The transverse-field Ising model on a polyhedron of 6 triangles and 2 quadrilaterals, at Γ = 2

With Pauli matrices on 7 sites, H = C − Γ Σ Xᵢ and C = Σ J ZᵢZⱼ over 13 bonds:
J = 1 on 1–2, 1–5, 1–6, 2–3, 2–4, 3–4, 3–6, 3–7, 4–5, 4–7, 5–6, 5–7, 6–7
Bound the lowest energy E₀.

Bounds are rounded outwards (lower ones down, upper ones up), and the values g(b) are rounded down before they are summed. Errors come from the printed bounds.

C is least, −5, in 20 configurations, such as {1,3,4} down, which frustrates 3–4, 5–6, 5–7, 6–7. So −5 − 7×2 = −19 ≤ E₀ ≤ −14, the energy with every X = 1. Give each site half of its bonds' energy, of size at most ½Σ|J|. Xᵢ anticommutes with that, so E₀ ≥ −2×√(2² + 1.5²) − 5×√(2² + 2²) ≥ −19.143. That ignores frustration. Sharing out only 0.45C, and bounding the rest by C's minimum, E₀ ≥ −0.55×5 − 2×√(2² + 0.675²) − 5×√(2² + 0.9²) ≥ −17.938.

No off-diagonal element is positive, so E₀ ≥ min Hψ/ψ over configurations, for any ψ > 0 (Barta). Take ψ = r^(C/2) with r = 0.824. If flipping site i raises C by 2bᵢ, then Hψ/ψ = Σ g(bᵢ) with g(b) = −b/2 − 2×0.824ᵇ, which is at least −2.923 at b = 4, −2.619 at 3, −2.358 at 2, −2.148 at 1, −2 at 0, −1.928 at −1, −1.946 at −2, −2.075 at −3, −2.339 at −4. The worst configuration at each value of C:
C | configurations | down spins of the worst | Hψ/ψ
−5 | 20 | {1,3,4} | 2g(3) + 2g(2) + 3g(0) ≥ −15.954
−3 | 18 | {3,5} | 2g(4) + 3g(0) + 2g(−1) ≥ −15.702
−1 | 28 | {1,3} | g(4) + g(3) + g(1) + g(0) + 3g(−2) ≥ −15.528
1 | 32 | {3,4} | 2g(2) + g(1) + g(0) + 2g(−2) + g(−3) ≥ −14.831
3 | 12 | {2,3} | g(2) + g(1) + g(0) + g(−1) + 2g(−2) + g(−4) ≥ −14.665
5 | 12 | {3} | g(4) + g(−1) + 3g(−2) + g(−3) + g(−4) ≥ −15.103
7 | 4 | {1} | g(3) + g(−1) + 2g(−2) + 3g(−4) ≥ −15.456
13 | 2 | {} | 2g(−3) + 5g(−4) ≥ −15.845
So Barta's bound is E₀ ≥ −15.954.

The eigenvector certifies −15.29295 ≤ E₀ ≤ −15.29294. It has mean X ≈ 0.92, and weight ≈ 0.40 on the 20 minima of C. Optimized Barta and Rayleigh bounds, with sizes counted after symmetry, and errors from that upper end relative to the 1.29294 that it gains below −14:
  log ψ ∝ C (1 parameter): −15.943 (50%) and −15.268 (1.9%)
  a weight per bond (5 parameters): −15.819 (41%) and −15.275 (1.4%)
  + ZᵢZⱼ at distance 2 (8 parameters): −15.366 (5.7%) and −15.29259 (0.027%)
  + any function of each bᵢ (13 parameters): −15.309 (1.2%) and −15.29290 (<0.01%)
Minimizing ⟨H⟩ subject only to ⟨O†O⟩ ≥ 0 needs no enumeration. It gives −15.368 (5.8%; 27 moments) with O spanned by 1 and single Paulis, −15.368 (5.8%; 57 moments) with bond ZZ too and −15.29360 (0.051%; 297 moments, 0.2 s) with all bond strings.

The two simple lower bounds at other fields, each retuned, with wC shared out among the sites and the rest bounded by C's minimum:
Γ | w | anticommutation ≥ | r | Barta ≥ | E₀ ≤
0.25 | 0.05 | −6.62 | 0.54 | −5.98 | −5.70
1 | 0.2 | −11.48 | 0.73 | −9.85 | −9.17
3 | 0.65 | −24.41 | 0.869 | −22.47 | −21.91
10 | 1 | −71.22 | 0.9536 | −70.54 | −70.30